Four particles on a line with contact forces, of masses 5, 1, 5 and 1

In the 1D continuum (ħ = 1), four particles with masses 5, 1, 5 and 1 have
H = p₁²/10 + p₂²/2 + p₃²/10 + p₄²/2 − δ(x₁₃) + δ(x₂₃) − 2δ(x₂₄) − 3δ(x₃₄).
E is the bottom of the spectrum at zero total momentum, with no exchange symmetry imposed. Here xᵢⱼ = xᵢ − xⱼ.

Final and intermediate bounds are rounded outwards (lower ones down, upper ones up). Percentage gaps come from the printed bounds.

1. Pairs. If the momentum k is conjugate to a separation x, the lowest level of ak² − gδ(x) is −g²/(4a). A sum of such terms is at least the sum of their minima, and repulsions can be dropped. If each particle splits its kinetic energy equally among its attractive pairs, they get a = 0.15, 3/4, 0.3, and E ≥ −(1/0.15 + 4/(3/4) + 9/0.3)/4 = −10.5.

2. Local energy. The kinks of ψ = exp(−(1/6)(15|x₁₃| − 5|x₂₃| + 6|x₂₄| + 15|x₃₄|)) cancel every δ. With the particles in a given order, ψ decays along each gap at a rate that sums the coefficients across it. Let Q = Σ (change of rate at a particle)²/(its mass). With rates in units of 1/6, Hψ/ψ = −(1/72)Q. Up to symmetry the orders are
1234: rates 15, 16, 21; Q = 15²/5 + 1² + 5²/5 + 21² = 492
1243: rates 15, 16, 25; Q = 15²/5 + 1² + 9² + 25²/5 = 252
1324: rates 15, 10, 21; Q = 15²/5 + 5²/5 + 11² + 21² = 612
1342: rates 15, 10, 1; Q = 15²/5 + 5²/5 + 9² + 1² = 132
1423: rates 15, 36, 25; Q = 15²/5 + 21² + 11² + 25²/5 = 732
1432: rates 15, 36, 1; Q = 15²/5 + 21² + 35²/5 + 1² = 732
2134: rates 1, 16, 21; Q = 1² + 15²/5 + 5²/5 + 21² = 492
2143: rates 1, 16, 25; Q = 1² + 15²/5 + 9² + 25²/5 = 252
2314: rates 1, 36, 21; Q = 1² + 35²/5 + 15²/5 + 21² = 732
2413: rates 1, 10, 25; Q = 1² + 9² + 15²/5 + 25²/5 = 252
3124: rates 25, 10, 21; Q = 25²/5 + 15²/5 + 11² + 21² = 732
3214: rates 25, 36, 21; Q = 25²/5 + 11² + 15²/5 + 21² = 732
By Barta's inequality a worst order, 1423, gives E ≥ −(1/72)·732 = −61/6 ≥ −10.167.

3. The same ψ as a trial state. An order's weight is its relative multiplicity (1 unless marked) over the product of its rates:
Σ weights = 1/5040 + 1/6000 + 1/3150 + 1/150 + 1/13500 + 1/540 + 1/336 + 1/400 + 1/756 + 1/250 + 1/5250 + 1/18900 = 32/1575 ≤ 0.020318,
Σ weights·Q = 492/5040 + 252/6000 + 612/3150 + 132/150 + 732/13500 + 732/540 + 492/336 + 252/400 + 732/756 + 252/250 + 732/5250 + 732/18900 = 3608/525 ≥ 6.8723,
so E ≤ −(1/72)·6.8723/0.020318 ≤ −4.697.

Result: −10.167 ≤ E ≤ −4.697. Relative to the trial state's total binding, 4.697, the gaps are 124% (equal shares) and 116% (local energy). Orders equivalent to 1423 hold 0.36% of ψ², and those equivalent to 1342, with the largest weight, hold 32.8%.

The same argument bounds each pair of fragments. Their largest Q (0 for one without attraction) add up to one of these values, each shown for one split:
234 and 1: 10²/5 + 11² + 21² = 582
134 and 2: 15²/5 + 15² + 30²/5 = 450
124 and 3: 6² + 6² = 72
123 and 4: 15²/5 + 20²/5 + 5² = 150
34 and 12: 15²/5 + 15² = 270
24 and 13: 6² + 6² + 15²/5 + 15²/5 = 162
23 and 14: 0
So the break-up threshold is at least −(1/72)·582 ≥ −8.084, which is too low for −4.697 to prove binding.

Second case. Four particles with masses 5, 5, 1 and 1 have
H = p₁²/10 + p₂²/10 + p₃²/2 + p₄²/2 − 3δ(x₁₂) − 4δ(x₁₃) − δ(x₁₄) − 4δ(x₂₃) − 2δ(x₂₄) − 6δ(x₃₄).

1. Pairs. If each particle splits its kinetic energy equally among its pairs, they get a = 1/15, 0.2, 0.2, 0.2, 0.2, 1/3, and E ≥ −(9/(1/15) + 2·16/0.2 + 1/0.2 + 4/0.2 + 36/(1/3))/4 = −107.

2. Local energy. The kinks of ψ = exp(−(1/6)(45|x₁₂| + 20|x₁₃| + 5|x₁₄| + 20|x₂₃| + 10|x₂₄| + 18|x₃₄|)) cancel every δ. With rates in units of 1/6, Hψ/ψ = −(1/72)Q. Up to symmetry the orders are
1234: rates 70, 55, 33; Q = 70²/5 + 15²/5 + 22² + 33² = 2598
1243: rates 70, 55, 58; Q = 70²/5 + 15²/5 + 3² + 58² = 4398
1324: rates 70, 88, 33; Q = 70²/5 + 18² + 55²/5 + 33² = 2998
1342: rates 70, 88, 75; Q = 70²/5 + 18² + 13² + 75²/5 = 2598
1423: rates 70, 93, 58; Q = 70²/5 + 23² + 35²/5 + 58² = 5118
1432: rates 70, 93, 75; Q = 70²/5 + 23² + 18² + 75²/5 = 2958
2134: rates 75, 55, 33; Q = 75²/5 + 20²/5 + 22² + 33² = 2778
2143: rates 75, 55, 58; Q = 75²/5 + 20²/5 + 3² + 58² = 4578
2314: rates 75, 93, 33; Q = 75²/5 + 18² + 60²/5 + 33² = 3258
2413: rates 75, 88, 58; Q = 75²/5 + 13² + 30²/5 + 58² = 4838
3124: rates 58, 88, 33; Q = 58² + 30²/5 + 55²/5 + 33² = 5238
3214: rates 58, 93, 33; Q = 58² + 35²/5 + 60²/5 + 33² = 5418
By Barta's inequality the worst order, 3214, gives E ≥ −(1/72)·5418 = −75.25.

3. The same ψ as a trial state.
Σ weights = 1/127050 + 1/223300 + 1/203280 + 1/462000 + 1/377580 + 1/488250 + 1/136125 + 1/239250 + 1/230175 + 1/382800 + 1/168432 + 1/178002 ≤ 0.000054168,
Σ weights·Q = 2598/127050 + 4398/223300 + 2998/203280 + 2598/462000 + 5118/377580 + 2958/488250 + 2778/136125 + 4578/239250 + 3258/230175 + 4838/382800 + 5238/168432 + 5418/178002 ≥ 0.20800,
so E ≤ −(1/72)·0.20800/0.000054168 ≤ −53.33.

Result: −75.25 ≤ E ≤ −53.33. Relative to the trial state's total binding, 53.33, the gaps are 101% (equal shares) and 41.1% (local energy). Orders equivalent to 3214 hold 10.4% of ψ², and those equivalent to 1234, with the largest weight, hold 14.5%.

The same argument bounds each pair of fragments. Their largest Q add up to one of these values, each shown for one split:
234 and 1: 38² + 10²/5 + 28² = 2248
134 and 2: 38² + 15²/5 + 23² = 2018
124 and 3: 55²/5 + 40²/5 + 15² = 1150
123 and 4: 65²/5 + 25²/5 + 40² = 2570
34 and 12: 18² + 18² + 45²/5 + 45²/5 = 1458
24 and 13: 10²/5 + 10² + 20²/5 + 20² = 600
23 and 14: 20²/5 + 20² + 5²/5 + 5² = 510
So the break-up threshold is at least −(1/72)·2570 ≥ −35.70, and the cluster is bound by at least 17.63.

Third case. Four particles with masses 5, 5, 1 and 1 have
H = p₁²/10 + p₂²/10 + p₃²/2 + p₄²/2 − 3δ(x₁₃) + δ(x₁₄) − 2δ(x₂₃) − 2δ(x₂₄) − 3δ(x₃₄).

1. Pairs. If each particle splits its kinetic energy equally among its attractive pairs, they get a = 4/15, 13/60, 0.3, 5/12, and E ≥ −(9/(4/15) + 4/(13/60) + 4/0.3 + 9/(5/12))/4 ≥ −21.79.

2. Local energy. The kinks of ψ = exp(−(1/6)(15|x₁₃| − 5|x₁₄| + 10|x₂₃| + 10|x₂₄| + 9|x₃₄|)) cancel every δ. With rates in units of 1/6, Hψ/ψ = −(1/72)Q. Up to symmetry the orders are
1234: rates 10, 30, 14; Q = 10²/5 + 20²/5 + 16² + 14² = 552
1243: rates 10, 30, 34; Q = 10²/5 + 20²/5 + 4² + 34² = 1272
1324: rates 10, 14, 14; Q = 10²/5 + 4² + 14² = 232
1342: rates 10, 14, 20; Q = 10²/5 + 4² + 6² + 20²/5 = 152
1423: rates 10, 34, 34; Q = 10²/5 + 24² + 34² = 1752
1432: rates 10, 34, 20; Q = 10²/5 + 24² + 14² + 20²/5 = 872
2134: rates 20, 30, 14; Q = 20²/5 + 10²/5 + 16² + 14² = 552
2143: rates 20, 30, 34; Q = 20²/5 + 10²/5 + 4² + 34² = 1272
2314: rates 20, 34, 14; Q = 20²/5 + 14² + 20²/5 + 14² = 552
2413: rates 20, 14, 34; Q = 20²/5 + 6² + 20²/5 + 34² = 1352
3124: rates 34, 14, 14; Q = 34² + 20²/5 + 14² = 1432
3214: rates 34, 34, 14; Q = 34² + 20²/5 + 14² = 1432
By Barta's inequality the worst order, 1423, gives E ≥ −(1/72)·1752 = −73/3 ≥ −24.34.

3. The same ψ as a trial state.
Σ weights = 1/4200 + 1/10200 + 1/1960 + 1/2800 + 1/11560 + 1/6800 + 1/8400 + 1/20400 + 1/9520 + 1/9520 + 1/6664 + 1/16184 ≤ 0.0020271,
Σ weights·Q = 552/4200 + 1272/10200 + 232/1960 + 152/2800 + 1752/11560 + 872/6800 + 552/8400 + 1272/20400 + 552/9520 + 1352/9520 + 1432/6664 + 1432/16184 ≥ 1.3400,
so E ≤ −(1/72)·1.3400/0.0020271 ≤ −9.18.

Result: −21.79 ≤ E ≤ −9.18. Relative to the trial state's total binding, 9.18, the gaps are 137% (equal shares) and 165% (local energy). Orders equivalent to 1423 hold 4.3% of ψ², and those equivalent to 1324, with the largest weight, hold 25.2%.

The same argument bounds each pair of fragments. Their largest Q (0 for one without attraction) add up to one of these values, each shown for one split:
234 and 1: 19² + 19² = 722
134 and 2: 10²/5 + 14² + 24² = 792
124 and 3: 5²/5 + 15² + 10²/5 = 250
123 and 4: 15²/5 + 10²/5 + 25² = 690
34 and 12: 9² + 9² = 162
24 and 13: 10²/5 + 10² + 15²/5 + 15² = 390
23 and 14: 10²/5 + 10² = 120
So the break-up threshold is at least −(1/72)·792 = −11, which is too low for −9.18 to prove binding.